First stop band for sound in a laminate of four layers

Longitudinal waves cross an infinite laminate of period 1, obeying −(p u′)′ = λ w u with λ = (2πν)². Its layers have thicknesses d = 0.2, 0.1, 0.2 and 0.5, moduli p = 2, 50, 10 and 5, and densities w = 3, 3, 12 and 5. Bound the frequencies ν₁ and ν₂ at the edges of the first gap.

Bounds are rounded outwards (lower ones down, upper ones up). Percentages come from the printed numbers, and those after “at least” are rounded down.

The edges are the two lowest antiperiodic eigenvalues λⱼ = 1/xⱼ, and by Hadamard's theorem the period's transfer matrix has (2 + tr T)/4 = Π(1 − λxⱼ). A layer with r = d/p, m = wd and φ² = λrm multiplies (u, pu′) by [[cos φ, r sin φ/φ], [−λm sin φ/φ, cos φ]]. The running product T is a power series with exact rational coefficients, shown here cut short and rounded:

through layer | r | m | T₁₁ | T₁₂ | T₂₁ | T₂₂
1 | 0.1 | 0.6 | 1 − 0.03λ + 0.00015λ² | 0.1 − 0.001λ | −0.6λ + 0.006λ² | 1 − 0.03λ + 0.00015λ²
2 | 0.002 | 0.3 | 1 − 0.0315λ + 0.00017114λ² | 0.102 − 0.0010902λ | −0.9λ + 0.01521λ² | 1 − 0.0603λ + 0.00046202λ²
3 | 0.02 | 2.4 | 1 − 0.0735λ + 0.0014713λ² | 0.122 − 0.0049042λ | −3.3λ + 0.13161λ² | 1 − 0.3291λ + 0.0065801λ²
4 | 0.1 | 2.5 | 1 − 0.5285λ + 0.040174λ² | 0.222 − 0.057231λ | −5.8λ + 0.83203λ² | 1 − 0.7591λ + 0.075291λ²

The full, unrounded product has
(2 + tr T)/4 ≈ 1 − 0.3219 λ + 0.02886615 λ² − 0.0009643879 λ³ + 1.696857×10⁻⁵ λ⁴ − 1.849509×10⁻⁷ λ⁵ + …

The xⱼ are the Green's operator's eigenvalues, all positive, and Newton's identities give its traces sₙ = Σ xⱼⁿ:
s₁ = Σr Σm/4 = 0.222×5.8/4 = 0.3219
s₂ ≈ 0.3219 s₁ − 0.02886615 × 2 ≈ 0.04588731
s₃ ≈ 0.3219 s₂ − 0.02886615 s₁ + 0.0009643879 × 3 ≈ 0.008372275
s₄ ≈ 0.3219 s₃ − 0.02886615 s₂ + 0.0009643879 s₁ − 1.696857×10⁻⁵ × 4 ≈ 0.001613008
s₅ ≈ 0.3219 s₄ − 0.02886615 s₃ + 0.0009643879 s₂ − 1.696857×10⁻⁵ s₁ + 1.849509×10⁻⁷ × 5 ≈ 0.0003172677

Since x₁ ≤ s₁, ν₁ ≥ 0.280 (Lyapunov, Krein). The ratio sₙ/sₙ₋₁ bounds x₁ from below, being a weighted mean of the xⱼ. Likewise the roots of (s₃ − xs₂)(s₅ − xs₄) = (s₄ − xs₃)² are Ritz values, and bound x₁ and x₂ from below. From these s₂ to s₅, x² − 0.268771x + 0.0138865 ≈ 0, so x₁ ≥ 0.19898 and x₂ ≥ 0.0697. Each leaves less of s₅ for the other: x₁⁵ + x₂⁵ ≤ s₅, with x₂ ≤ x₁, gives x₁ ≤ 0.19945 and x₂ ≤ 0.0883. The exact traces confirm all four. Without rounding, in terms of ν = 1/(2π√x), and ending at other traces, against a true gap of about 0.21834 (uncertified, from the roots of 2 + tr T):

last trace | ν₁ | ν₂ | share of the gap proved
1 | ≥ 0.280 | ≥ 0.396 | none
2 | [0.343, 0.422] | ≥ 0.408 | none
3 | [0.353, 0.373] | ≥ 0.438 | 29.8%
4 | [0.3555, 0.3605] | [0.472, 0.862] | 51.1%
5 | [0.35637, 0.35679] | [0.536, 0.603] | 82.1%
6 | [0.356478, 0.356502] | [0.567, 0.579] | 96.4%
7 | [0.3564848, 0.3564862] | [0.5736, 0.5754] | 99.4%
8 | [0.3564851, 0.3564853] | [0.57465, 0.57491] | 99.9%
9 | [0.3564852, 0.3564853] | [0.574801, 0.574839] | 99.99%

Nine traces take 23 ms and forbid 0.3564853 < ν < 0.574801, a band 47% as wide as its central frequency. By their upper bounds, the two edges supply at least 61% and 23% of s₁, and 94% and 5.3% of s₃. The travel time is Σ√(rm) ≈ 0.245 + 0.0245 + 0.219 + 0.500, so Bragg's condition gives ν ≈ 0.506, inside the gap.